A moment hierarchy for spins 1 on a polyhedron of 13 triangles, 3 quadrilaterals and 3 pentagons

All 16 sites have spin s = 1. H = Σ J Sᵢ·Sⱼ over 33 bonds:
J = 1 on the path 1–2–…–16, 1–3, 1–16, 2–10, 4–6, 4–7, 4–14, 4–15, 5–10, 6–9, 6–10, 7–14, 8–13, 9–12, 10–12, 11–16, 12–16, 13–16, 14–16
It has 4.3×10⁷ states and 6 site symmetries. Enclose its ground-state energy E₀.

Bounds are rounded outwards (lower ones down, upper ones up). Gaps and percentages come from the printed bounds.

Luttinger–Tisza. As a matrix, J + diag(μ) ⪰ 0 for μ = 1.51 on {1,2,3}, 2.85 on {4,10,16}, 1.93 on {5,11,15}, 2.45 on {6,12,14}, 3.09 on {7,9,13} and 2.97 on {8}. Then H + ½Σ μSᵢ² is a sum of squares, and E₀ ≥ −½Σ μ s(s+1) = −½(3×1.51×2 + 3×2.85×2 + 3×1.93×2 + 3×2.45×2 + 3×3.09×2 + 2.97×2) ≥ −38.460. With s² instead, unentangled states have ⟨H⟩ ≥ −19.230.

Or split H into solvable pieces and their symmetry images, and add up the minima. S(A) sums the spins on the sites A:
  0.5 S₁·S(2,3,16) ≥ −0.5×1×(3 + 1) = −2; likewise S₂·S(1,3,10) and S₃·S(1,2,4)
  0.5 S₄·S(3,5,15) ≥ −0.5×1×(3 + 1) = −2; likewise S₁₀·S(2,5,11) and S₁₆·S(1,11,15)
  0.5 S₇·S(6,8,14) ≥ −0.5×1×(3 + 1) = −2; likewise S₉·S(6,8,12) and S₁₃·S(8,12,14)
  0.5 S₈·S(7,9,13) ≥ −0.5×1×(3 + 1) = −2
  0.25 S(4,5,6)² ≥ 0; likewise S(4,14,15)², S(5,6,10)², S(10,11,12)², S(11,12,16)² and S(14,15,16)²
  0.25 S(4,6,7)² ≥ 0; likewise S(4,7,14)², S(6,9,10)², S(9,10,12)², S(12,13,16)² and S(13,14,16)²
Pairs in several pieces get their full J: 2×0.5 = 1 on 1–2, 1–16, 4–5, 4–6, 4–7, 5–6, 6–7, 7–8 (and pairs equivalent by symmetry). Subtract the squares' s(s+1) terms, 9×2 = 18. So E₀ ≥ −3×2 − 3×2 − 3×2 − 2 − 18 = −38. Luttinger–Tisza's optimum would make 0.5 S₈·S(7,9,13) ≈ −2.97, below its minimum.

Singlets on 1–16, 2–3, 4–15, 5–6, 7–14, 8–13, 9–12, 10–11 give E₀ ≤ −8×2 = −16.

Matrix-product states of spin 1 keeping 10, 30, 100 and 300 multiplets (11 s) certify E₀ ≤ −24.423, −25.235, −25.497 and −25.527. From below, minimize ⟨H⟩ over moments that obey ⟨O†O⟩ ≥ 0 for O in a growing span of operators, and two commutator conditions that any ground state meets. Quadratics are Sᵢ·Sⱼ, Sᵢ×Sⱼ and the symmetric traceless tensors SᵢᵃSⱼᵇ (also with i = j). Gaps are relative to the best trial energy, −25.527:
  the identity and the 16 spins, which is Luttinger–Tisza with the best μ (30 moments, <0.1 s): E₀ ≥ −38.386, gap 50%
  + quadratics on the 33 bonds (383 moments, 0.1 s): E₀ ≥ −27.670, gap 8.4%
  + quadratics on 90 pairs within distance 2 (1269 moments, 2 s): E₀ ≥ −26.957, gap 5.6%
  + quadratics on all 120 pairs (1370 moments, 3 s): E₀ ≥ −26.771, gap 4.9%
  + ⟨[H, Sᵢ·Sⱼ×Sₖ]⟩ = 0 (1370 moments, 4 s): E₀ ≥ −26.715, gap 4.7%
  + ⟨[O†, [H, O]]⟩ ≥ 0 (1370 moments, 10 s): E₀ ≥ −26.598, gap 4.2%
So −1.6624 ≤ E₀/16 ≤ −1.5954. Entanglement gains at least −19.23 + 25.527 = 6.297, and the enclosure's width, 1.071, is 17% of that.

The quadratics gain 11.615 in reaching −26.771. That bound falls to −27.882 (10% of the gain lost) without Sᵢ·Sⱼ, falls to −32.506 (49% of the gain lost) without Sᵢ×Sⱼ and falls to −26.817 (under 1% of the gain lost) without the tensors.

Uncertified mean ⟨Sᵢ·Sⱼ⟩ in the last relaxation (trial state in brackets), for 39 of the 120 pairs:
  distance 1: −0.799 (−0.710) on 3 pairs like 1–2, −1.037 (−0.950) on 3 pairs like 1–16, −0.998 (−1.012) on 6 pairs like 4–5, −0.093 (−0.020) on 6 pairs like 4–6, −0.408 (−0.390) on 3 pairs like 4–7, −0.786 (−0.739) on 3 pairs like 5–6, −1.199 (−1.205) on 6 pairs like 6–7
  distance 2: 0.182 (0.068) on 6 pairs like 1–4
  distance 3: −0.224 (−0.096) on 3 pairs like 1–5
The pieces' gap of 49% arises as the trial state's unrounded correlations give 0.5 S₁·S(2,3,16) ≈ −1.19 against −2, 0.5 S₄·S(3,5,15) ≈ −1.49 against −2, 0.5 S₇·S(6,8,14) ≈ −1.83 against −2, 0.5 S₈·S(7,9,13) ≈ −1.87 against −2, 0.25 S(4,5,6)² ≈ 0.61 against 0 and 0.25 S(4,6,7)² ≈ 0.69 against 0.

With ⟨H⟩ at most the trial energy, quadratics and commutators certify that in any ground state ⟨Sᵢ·Sⱼ⟩, averaged over the 6 pairs like 4–6, is in [−0.896, 0.754], which leaves its sign open. Likewise S(S+1) ≤ 13.4, so the total spin is at most 3.